An infinite checkered ladder of SnSe, with a cell of 9.6 bohr and model ions

The chain runs along x with period a = 9.6 bohr, and each cell holds Sn at (0, 2.4, 0), (1/2, −2.4, 0) and Se at (0, −2.4, 0), (1/2, 2.4, 0), given as (x/a, y, z) with y and z in bohr. The atoms are clamped model ions, with Z = 4, r_c = 1.1 for Sn, and Z = 6, r_c = 0.85 for Se. They repel as point charges, and attract an electron by −Z[erf(2r/r_c + 2) + erf(2r/r_c − 2)]/2r. Electrons, N = 20 per cell, move in all of three-dimensional space with kinetic energy p²/2 and repulsion 1/r (atomic units). Bound the ground-state energy per cell, e, in the limit of long periodic supercells. Then do the same for a second geometry (alternating linear chain), with N = 10. That chain runs along x with period a = 9.1 bohr, and each cell holds Sn at (0, 0, 0) and Se at (1/2, 0, 0), given as (x/a, y, z) with y and z in bohr.

Bounds are rounded outwards (lower ones down, upper ones up). Gaps, percentages and bounds on energy differences come from the printed numbers.

From below. Replace the repulsion by erf(r/s)/r with s = 1.6, which is smaller and has a positive Fourier transform. Its energy then lies above its tangent at any reference charge (Onsager). Neutralize each ion by Gaussian clouds ∝ exp(−r²/w²), with the charges Sn 4 (w = 2.4); Se 6 (w = 1.7). The electrons become independent, and a cloud of charge q adds q erf(r/√(w² + s²))/r to its ion's potential, which makes it short-ranged:

r | 0.5 | 1 | 2 | 3 | 4
Sn | 1.1 | −0.090 | −0.63 | −0.19 | −0.050
Se | 1.4 | −1.4 | −0.68 | −0.14 | −0.023

The constants per cell are −N/(s√π) = −7.052 for the electrons' self-energy, −18.878 for the clouds', and 1.338 from the leftover repulsions Σqq′ erfc(d/√(w² + w′² + s²))/d between sites at distance d. They come from these pairs, at unrounded d:

pair | d | number per cell | energy
Sn–Se | 4.800 | 6 | 1.278
Sn–Sn | 6.788 | 2 | 0.050
Se–Se | 6.788 | 2 | 0.009
others | – | – | 0.001

Neumann walls can only lower the levels, so cut space at a centred tube of cross-section 17 × 12. Outside it the potential exceeds −0.0050, so nothing there lies below the Fermi level, −0.0596. Each screened ion's potential is negative from the walls on, so adding its mirror images lowers the potential inside and makes it periodic. Those bands are certified with 4417 cosine and plane waves, where a Schur complement for the others costs 0.026, and on 14 k-points, where concavity in k costs 0.0055. With both allowances they sum to at least −6.083, and the occupied ones, with all but the farthest waves' part of that complement, are:

band | parity | near k = 0 | sampled range | electrons | energy
1 | even in z | −0.660 | −0.660 to −0.645 | 2 | −1.308
2 | even in z | −0.630 | −0.642 to −0.630 | 2 | −1.269
3 | even in z | −0.322 | −0.367 to −0.322 | 2 | −0.702
4 | even in z | −0.288 | −0.362 to −0.288 | 2 | −0.655
5 | even in z | −0.287 | −0.287 to −0.218 | 2 | −0.491
6 | even in z | −0.260 | −0.260 to −0.211 | 2 | −0.465
7 | odd in z | −0.206 | −0.206 to −0.182 | 2 | −0.392
8 | even in z | −0.179 | −0.179 to −0.076 | 2 | −0.258
9 | odd in z | −0.164 | −0.176 to −0.164 | 2 | −0.335
10 | even in z | −0.117 | −0.120 to −0.060 | 2 | −0.199
The energies total −6.074. Concavity, the farthest waves and rounding take off another 0.009.

From above. Take Bloch orbitals that vanish on the walls (3864 waves, periodic parts frozen around each of 5 k-points). Confining the electric field to the tube can only raise its energy (Thomson), which bounds the electrostatics by an Ewald sum over mirror images, whose cores only repel. The freezing damps exchange at separation r by no more than a factor 1 − (r/26)², and what lies beyond is negative and dropped.

trial state | kinetic | ions and Hartree ≤ | exchange ≤ | e ≤ | time
unpolarized | 8.637 | −28.327 | −5.507 | −25.19 | 11 s

The lower bound depends on the clouds as follows, each with its own s. The sums list the three constants in the order above, and gaps are relative to the trial state's exchange energy.

clouds | s | constants + bands | e ≥ | gap to −25.19, over 5.507 | time
points (w = 0) | 2.4 | −4.702 − 24.448 + 0.141 − 5.171 | −34.18 | 163% | 17 s
Sn 4 (w = 2.4); Se 6 (w = 1.7) | 1.6 | −7.052 − 18.878 + 1.338 − 6.083 | −30.68 | 100% | 18 s

At fixed clouds, s trades two losses, measured here in the best trial state: the dropped repulsion erfc(r/s)/r, mirror images included, and the energy of the density's fluctuations about its mean.

s | dropped repulsion | fluctuations | constants + bands | e ≥
0.72 | 0.469 | 10.6 | −15.672 − 21.390 + 0.777 − 1.422 | −37.71
1.1 | 1.11 | 5.57 | −10.258 − 20.425 + 0.956 − 2.621 | −32.35
1.6 | 2.36 | 2.93 | −7.052 − 18.878 + 1.338 − 6.083 | −30.68
2 | 3.63 | 1.93 | −5.642 − 17.572 + 1.784 − 9.847 | −31.28
2.4 | 5.09 | 1.35 | −4.702 − 16.301 + 2.365 − 13.992 | −32.63

The walls can also be moved in. The spreads are the electrons' uncertified rms y and z.

tube | potential outside ≥ | e ≥ (Neumann) | spread | e ≤ (Dirichlet) | spread
12 × 7 | −0.32 | −32.39 | some at the floor | −24.53 | 2.70, 1.22
15 × 10 | −0.029 | −30.71 | 2.75, 1.37 | −25.14 | 2.77, 1.35
17 × 12 | −0.0050 | −30.68 | 2.73, 1.35 | −25.19 | 2.79, 1.39

So −30.68 ≤ e ≤ −25.19, a gap of 0.275 per electron. Per cell it is 100% of the trial exchange energy and 22% of the upper bound's size. Narrowing the tube to 12 × 7 costs 1.71 below and 0.66 above, and there the proved floor outside, which is not sharp, limits the Fermi level. At s = 1.6 the two losses make up 43.0% and 53.4% of the gap, and the band sum's allowances 0.6%, which leaves 3.0% for the rest.

The second chain. With s = 1.6 and the clouds Sn 2.2 (w = 2.3) + 1.8 (w = 2.7); Se 6 (w = 1.6), the pair terms include 0.589 from 2 Sn–Se at 4.550 and 0.002 from 1 Sn–Sn at 9.100. In a tube of 12 × 12, the floor outside is −0.0032 and the bands fill to −0.0322:

band | parity | near k = 0 | sampled range | electrons | energy
1 | even in y, even in z | −0.594 | −0.594 to −0.588 | 2 | −1.182
2 | even in y, even in z | −0.282 | −0.359 to −0.282 | 2 | −0.654
3 | even in y, even in z | −0.212 | −0.212 to −0.025 | 1.72 | −0.239
4 | odd in y, even in z | −0.156 | −0.156 to −0.136 | 2 | −0.293
5 | even in y, odd in z | −0.156 | −0.156 to −0.136 | 2 | −0.293
6 | even in y, odd in z | 0.029 | −0.032 to 0.029 | 0.14 | −0.005
7 | odd in y, even in z | 0.029 | −0.032 to 0.029 | 0.14 | −0.005
The energies total −2.671. Concavity, the farthest waves and rounding take off another 0.003.

trial state | kinetic | ions and Hartree ≤ | exchange ≤ | e ≤ | time
unpolarized | 4.225 | −14.105 | −2.673 | −12.55 | 6 s

clouds | s | constants + bands | e ≥ | gap to −12.55, over 2.673 | time
points (w = 0) | 2.5 | −2.257 − 11.735 + 0.106 − 3.141 | −17.03 | 168% | 7 s
Sn 4 (w = 2.5); Se 6 (w = 1.6) | 1.6 | −3.526 − 9.655 + 0.596 − 2.696 | −15.29 | 103% | 6 s
Sn 2.2 (w = 2.3) + 1.8 (w = 2.7); Se 6 (w = 1.6) | 1.6 | −3.526 − 9.672 + 0.591 − 2.674 | −15.29 | 103% | 7 s

s | dropped repulsion | fluctuations | constants + bands | e ≥
0.72 | 0.224 | 5.36 | −7.836 − 11.078 + 0.369 − 0.597 | −19.15
1.1 | 0.528 | 2.85 | −5.129 − 10.531 + 0.441 − 1.115 | −16.34
1.6 | 1.11 | 1.52 | −3.526 − 9.672 + 0.591 − 2.674 | −15.29
2 | 1.69 | 1.01 | −2.821 − 8.962 + 0.758 − 4.489 | −15.52
2.4 | 2.33 | 0.714 | −2.351 − 8.282 + 0.967 − 6.459 | −16.13

tube | potential outside ≥ | e ≥ (Neumann) | spread | e ≤ (Dirichlet) | spread
7 × 7 | −0.16 | −15.70 | some at the floor | −12.04 | 1.24, 1.21
10 × 10 | −0.016 | −15.32 | 1.47, 1.47 | −12.51 | 1.40, 1.36
12 × 12 | −0.0032 | −15.29 | 1.45, 1.45 | −12.55 | 1.39, 1.44

So −15.29 ≤ e ≤ −12.55, a gap of 0.274 per electron. Per formula unit (2 in the first cell and 1 in the second), the second energy minus the first lies between −2.70 and 2.79, though the upper bounds alone differ by 0.05.